Exact dimer ground states of a spin-½ chain with two dimers per cell

Each cell n ∈ ℤ has spins aₙ, bₙ, cₙ and dₙ of length ½ (ħ = 1), in that order. With Tₙ = aₙ + bₙ and Uₙ = cₙ + dₙ,

H = D + λV, D = Σₙ [0.5 Tₙ² + Uₙ²], V = Σₙ [dₙ·Tₙ₊₁ + cₙ·Tₙ − aₙ₊₁·Uₙ − bₙ₊₁·Uₙ].

Singlets on these dimers have energy 0. Bracket the range −λ₋ ≤ λ ≤ λ₊ in which no state is lower.

Bounds are rounded outwards (lower ones down, upper ones up), but values after ≈ are rounded to the nearest. Percentages come from the printed bounds.

If C is a spin, or a sum of spins, outside a dimer of total spin T, and has length at most ℓ, then −r T²/2 ≤ C·T ≤ ℓ T²/2, with r = 1 for ℓ = ½ and ℓ + 1 otherwise, the triplet being the worst case. H ≥ 0 as long as each dimer's term in D pays for its terms in λV.

For λ > 0, the terms of V, grouped by dimer, obey (dₙ₋₁ + cₙ)·Tₙ ≥ −2 Tₙ²/2 and −(aₙ₊₁ + bₙ₊₁)·Uₙ ≥ −Uₙ²/2, so λ₊ ≥ 1/2. H is also the sum of the translates of

0.5 T₂² + 0.25 U₁² + 0.75 U₂² + λ[d₁·T₂ + c₂·T₂ − a₂·U₁ − b₂·U₁],

which on c₁…d₂ first turns negative at |λ| = 1.8297 for total spin 0, 1.2608 for 1 and 1.5551 for 2 (and no sooner for any other), so λ₊ ≥ 1.26.

Any state with ⟨λV⟩ < 0 wins once |λ| > ⟨D⟩/|⟨V⟩|. Trial states that gained little or nothing are left out. As a product state that repeats every two cells, couple b₁ + d₁ (spin 1) with c₁ to total spin ½, pointing up, so that, for example, ⟨b₁·c₁⟩ = −1/2, ⟨bᶻ₁⟩ = 1/3 and ⟨cᶻ₁⟩ = −1/6; likewise b₂ + d₂ with c₂, pointing down; point a₁ up and a₂ down. Per cell this has ⟨D⟩ = 17/12 and ⟨V⟩ = −13/18, so λ₊ ≤ 51/26 ≈ 1.9615. The best state of a finite run, with singlets elsewhere, gives λ₊ ≤ 1.5592 on c₁…d₂ (total spin 1), 1.5591 on a₁…d₂ (0) and 1.4054 on c₁…d₃ (0). Matrix-product states of bond dimension χ give λ₊ ≤ 1.5783/1.1410 ≤ 1.3833 (χ = 4), 1.5001/1.1047 ≤ 1.358 (χ = 8) and 1.4912/1.1031 ≤ 1.3519 (χ = 16). The shares printed above for c₁…d₂ are rounded, so its optimized bound below is higher. Sharing each term among its copies in a cluster, equally or optimally, gives these lower bounds on λ₊:

best cluster tried of each length | equal shares | optimized | short of 1.3519 by | time
c₁…c₂ | 0.869 | 0.869 | 36% | 0.02 s
c₁…d₂ | 1.205 | 1.262 | 6.6% | 0.03 s
b₁…d₂ | 1.205 | 1.262 | 6.6% | 0.03 s
a₁…d₂ | 1.131 | 1.262 | 6.6% | 0.06 s
d₁…d₃ | 0.829 | 1.283 | 5.1% | 0.07 s
a₁…b₃ | 1.200 | 1.322 | 2.2% | 0.2 s
a₁…c₃ | 0.818 | 1.322 | 2.2% | 0.8 s
a₁…d₃ | 1.179 | 1.327 | 1.8% | 4 s

So 1.327 ≤ λ₊ ≤ 1.3519. The lower bound comes from the row a₁…d₃, and the upper from the state with χ = 16, by separate certificates that are not printed.

For λ < 0, the terms of −V, grouped by dimer, obey −(dₙ₋₁ + cₙ)·Tₙ ≥ −Tₙ²/2 and (aₙ₊₁ + bₙ₊₁)·Uₙ ≥ −2 Uₙ²/2, so λ₋ ≥ 1. H is also the sum of the translates of

0.5 T₂² + 0.75 U₁² + 0.25 U₂² + λ[d₁·T₂ + c₂·T₂ − a₂·U₁ − b₂·U₁],

which on c₁…d₂ first turns negative at |λ| = 1.8297 for total spin 0, 1.2608 for 1 and 1.5551 for 2 (and no sooner for any other), so λ₋ ≥ 1.26.

As a product state that repeats every two cells, couple d₁ + a₂ (spin 1) with c₁ to total spin ½, pointing down, so that, for example, ⟨c₁·d₁⟩ = −1/2, ⟨dᶻ₁⟩ = −1/3 and ⟨cᶻ₁⟩ = 1/6; likewise d₂ + a₃ with c₂, pointing up; point b₁ up and b₂ down. Per cell this has ⟨D⟩ = 17/12 and ⟨V⟩ = 13/18, so λ₋ ≤ 51/26 ≈ 1.9615. Finite runs give λ₋ ≤ 1.5592 on c₁…d₂ (total spin 1), 1.5591 on c₁…b₃ (0) and 1.4054 on c₁…d₃ (0). Matrix-product states give λ₋ ≤ 1.5780/1.1409 ≤ 1.3832 (χ = 4), 1.5001/1.1048 ≤ 1.3579 (χ = 8) and 1.4913/1.1031 ≤ 1.352 (χ = 16). The shares printed above for c₁…d₂ are rounded, so its optimized bound below is higher. Clusters give these lower bounds on λ₋:

best cluster tried of each length | equal shares | optimized | short of 1.352 by | time
c₁…c₂ | 1.231 | 1.231 | 8.9% | 0.02 s
c₁…d₂ | 1.205 | 1.262 | 6.7% | 0.03 s
b₁…d₂ | 1.205 | 1.262 | 6.7% | 0.03 s
d₁…c₃ | 1.239 | 1.262 | 6.7% | 0.06 s
c₁…c₃ | 1.231 | 1.286 | 4.9% | 0.1 s
a₁…b₃ | 1.200 | 1.322 | 2.2% | 0.2 s
d₁…b₄ | 1.185 | 1.326 | 1.9% | 0.8 s
c₁…b₄ | 1.179 | 1.330 | 1.6% | 5 s

So 1.33 ≤ λ₋ ≤ 1.352. The lower bound comes from the row c₁…b₄, and the upper from the state with χ = 16, by separate certificates that are not printed.